Sum-rule bounds on the polarizability of H₂CGeH₂

H₂CGeH₂ has the twofold axis z pointing from C to Ge, and its two ends twisted by τ from the planar (yz) form. It has C–H = 1.09 Å, C–Ge = 1.78 Å, Ge–H′ = 1.53 Å, ∠HCGe = 122°, ∠H′GeC = 122° and τ = 0°. Ĥ is the Coulomb Hamiltonian of 8 electrons (34 more are frozen) in 8 orbitals: 4b₂² 11a₁² 5b₂² 4b₁² of Hartree–Fock (RHF) in aug-cc-pVDZ, and the 4 virtual combinations spanning their coupled response to an electric field along x. Its rounded integrals define a finite-basis problem, not the continuum one. Energies are in Eh, with totals counted from E(RHF) = −2115.460 Eh. The Fock levels are 4b₂ −0.576 (47% on C), 11a₁ −0.487 (41% on C), 5b₂ −0.482 (57% on H′), 4b₁ −0.305 (57% on C), v₁ 0.128, v₂ 0.239, v₃ 0.294 and v₄ 0.413. Percentages are uncertified weights of orbitals on sets of like atoms and, below, of vectors in excitations i → a of the RHF determinant (only the largest are listed).

ψ is the lowest of 468 ¹A₁ states (in C₂v). An excited state n, at ω above it, has strength s = |⟨n|X|ψ⟩|², where X sums the electrons' coordinates. Bound α_xx = 2Σs/ω in atomic units, from the sums m_k = Σsωᵏ, which are expectation values in ψ, and a sharp floor under ω. Bounds are rounded outwards. Widths are taken from the printed bounds; other table entries, intermediate steps and diagnostics use unrounded values.

X takes ψ into 432 excited ¹B₁ states, as 55% 4b₁ → v₁, 13% 11a₁ → v₃ and 12% 5b₂ → v₂. The lowest (99% 4b₁ → v₁) has ω ≥ Δ = 0.258. Both ψ and Δ come from an untimed diagonalization, and are then verified. The sums are m₀ = 7.79596, m₁ = 3.45757, m₂ = 1.78954 and m₃ = 1.02976. Putting every ω at Δ gives Unsöld's α_xx ≤ 2m₀/Δ = 15.592/0.258 ≈ 60.5. The mean is a₁ = m₁/m₀ = 0.44351, so by convexity α_xx ≥ 15.592/0.44351 ≈ 35.1. With the variance b₁² = m₂/m₀ − a₁² ≈ 0.03285, the worst case is a 2×2 matrix with elements a₁, b₁ and a* that has one level at Δ. That needs a* = 0.258 + 0.03285/(0.44351 − 0.258) ≈ 0.4351, so α_xx ≤ 15.592/(0.44351 − 0.03285/0.4351) ≈ 42.4. From m₃ the true element is a₂ ≈ 0.4784, and 15.592/(0.44351 − 0.03285/0.4784) ≈ 41.59 is a lower bound again. In general the sums through m_2k fix k Lanczos steps, and α_xx = 2m₀/(a₁ − b₁²/(a₂ − b₂²/…)). As the derivatives of 1/ω alternate in sign, this is too low when cut off after a_k (Gauss), and too high when closed by the a* that puts a pole at Δ (Radau):
k | a_k | b_k | a* | α_xx ≥ | ≤ | width/middle
1 | 0.4435 | 0.1812 | 0.4351 | 35.1 | 42.4 | 19%
2 | 0.4784 | 0.1507 | 0.7821 | 41.59 | 42.10 | 1.2%
3 | 1.085 | 0.5510 | 1.260 | 41.94 | 42.06 | 0.29%
4 | 1.468 | 0.4690 | 1.318 | 42.035 | 42.050 | 0.036%
5 | 1.650 | 0.6370 | 1.479 | 42.0465 | 42.0493 | 0.0067%

The 5 steps take 1 ms. At k = 2, Gauss puts the rounded strengths 4.272 at 0.279 and 3.524 at 0.643, and Radau 3.653 at 0.258, 3.854 at 0.588 and 0.289 at 0.858. The uncertified spectrum's main lines are 3.60 at 0.258 (99% 4b₁ → v₁), 1.21 at 0.509 (97% 5b₂ → v₂) and 1.41 at 0.627 (86% 4b₂ → v₂). Radau's pole at Δ gives 67% of its bound, and the real level 66% of α_xx. The upper side has 9.0% of the unrounded slack. The oscillator strengths sum to 2m₁ = 6.92, against 8 active electrons.

For comparison, coupled Hartree–Fock with all electrons and all of aug-cc-pVDZ gives α_xx = 45.5 (uncertified). At a frequency ν < 0.258, 2/ω becomes 1/(ω − ν) + 1/(ω + ν). At k = 5, the ν² coefficient of α_xx lies in [460.58, 461.05], and α_xx(ν) in:
ν | k = 1 | k = 2 | k = 5
0.077 | [36.2, 45.5] | [44.28, 45.10] | [45.0241, 45.0304]
0.15 | [39.6, 58.3] | [54.6, 57.5] | [57.269, 57.309]
0.23 | [48.0, 158.7] | [108, 155] | [151.0, 152.7]

Changing C–Ge from 1.78 Å, with new orbitals:
C–Ge | Δ | m₀ | a₁ | b₁ | α_xx at k = 1 | at k = 5
1.50 Å | 0.302 | 7.140 | 0.4744 | 0.156 | [30.1, 34.1] | [33.7111, 33.7140]
2.10 Å | 0.217 | 8.265 | 0.4007 | 0.197 | [41.2, 53.4] | [52.8524, 52.8560]

So α_xx rises at each step from 1.50 Å to 2.10 Å.